Six quantum particles joined as a network of 9 bonds: bounds from springs

Six distinguishable particles of mass 1 move in the one-dimensional continuum at zero total momentum. They are bonded along 13, 14, 16, 23, 24, 34, 35, 45, 56, and H = Σpᵢ²/2mᵢ + Σ_bonds v(r), with ħ = 1. Bound the ground-state energy E for v = √r and v = r.

Bounds are rounded outwards (lower ones down, upper ones up), and the constants in their formulas in the safe direction. Percentages come from the printed numbers.

If the kinetic energy is at least Σap², with each p conjugate to its bond, then E is at least the sum of the lowest levels e(a) of ap² + v. The naive split divides each particle's 1/2m equally among its bonds. Any springs kr²/2 on the bonds give a split that wastes nothing: if their ground state has ⟨r²⟩ = (1/2)D on a bond, then a = kD²/2 and p = Σₗ⟨rₗ·r⟩pₗ/⟨r²⟩ (optimized Hall–Post). In the tables D, a and e are rounded down in turn, and sums count each bond of a row. For k = 1 the normal modes' z = ω² solve (z − 3)²(z − 5)(z² − 7z + 8) = 0, and are 1.44, 3, 3, 5, 5.56, so Σω = ΣD ≈ 9.258.
bonds | naive a | D | a
13, 14, 35, 45 | 1/6 + 1/8 = 7/24 | 0.992123 | 0.492154
16, 56 | 1/6 + 1/4 = 5/12 | 1.131258 | 0.639872
23, 24 | 1/4 + 1/8 = 3/8 | 1.066189 | 0.568379
34 | 1/8 + 1/8 = 1/4 | 0.894427 | 0.399999

For v = √r, scaling gives e(a) ≥ 1.05961 a^(1/5). The best springs obey k ∝ 1/D^(3/4), solved by iteration (0.05 s) and rounded.
bond | naive e | e at k = 1 | tuned k | D | a | e
13 (×4) | 0.8281 | 0.91953 | 0.91 | 1.04441 | 0.49631 | 0.92107
16 (×2) | 0.8894 | 0.96909 | 0.8 | 1.24928 | 0.62428 | 0.96432
23 (×2) | 0.8708 | 0.94639 | 0.85 | 1.14448 | 0.55667 | 0.94246
34 | 0.8030 | 0.88218 | 1 | 0.92548 | 0.42825 | 0.89430
Summing over bonds gives E ≥ 7.6358 (naive), 8.39126 (k = 1) and 8.39214 (tuned k). Parabolas α + 0.834 kr²/2 that touch v lie above it, so envelope theory gives Σα + (1/2)Σω ≤ 5.9406 + 4.3359 × √0.834, and E ≤ 9.9003. A Gaussian with variances sD has ⟨H⟩ ≤ 1.0840/s + 7.5703 s^(1/4), so E ≤ 8.4649 at s = 0.64. Write it as exp(−ρ²/4s). Any function of this hyperradius ρ sees at most −0.86720∇² + 5.2615 √ρ in 5 dimensions, the operator that reproduces those terms, so E ≤ 8.4399. A sum of 50 Gaussians reaches 8.4215 (14 s).
Thus 8.39214 ≤ E ≤ 8.4215. Relative to the best upper bound, the three splits fall short by 9.3%, 0.36% and 0.35%, and the envelope misses by 18%. Tuning the springs closes 3% of the gap left at k = 1.

For v = r, scaling gives e(a) ≥ 1.01879 a^(1/3). The best springs obey k ∝ 1/√D, solved by iteration (0.05 s) and rounded.
bond | naive e | e at k = 1 | tuned k | D | a | e
13 (×4) | 0.6756 | 0.80436 | 0.94 | 1.025508 | 0.494283 | 0.80552
16 (×2) | 0.7609 | 0.87790 | 0.87 | 1.203902 | 0.630480 | 0.87359
23 (×2) | 0.7346 | 0.84391 | 0.91 | 1.111367 | 0.561987 | 0.84073
34 | 0.6417 | 0.75065 | 1 | 0.913823 | 0.417536 | 0.76146
Summing over bonds gives E ≥ 6.3351 (naive), 7.41171 (k = 1) and 7.41218 (tuned k). Parabolas α + 1.69 kr²/2 that touch v lie above it, so envelope theory gives Σα + (1/2)Σω ≤ 2.8852 + 4.4437 × √1.69, and E ≤ 8.6621. A Gaussian with variances sD has ⟨H⟩ ≤ 1.1110/s + 7.4280 √s, so E ≤ 7.4517 at s = 0.447. Functions of its hyperradius see at most −0.88880∇² + 3.4912 ρ in 5 dimensions, so E ≤ 7.4374. A sum of 50 Gaussians reaches 7.4277 (14 s).
Thus 7.41218 ≤ E ≤ 7.4277. Relative to the best upper bound, the three splits fall short by 15%, 0.22% and 0.21%, and the envelope misses by 17%. Tuning the springs closes 3% of the gap left at k = 1.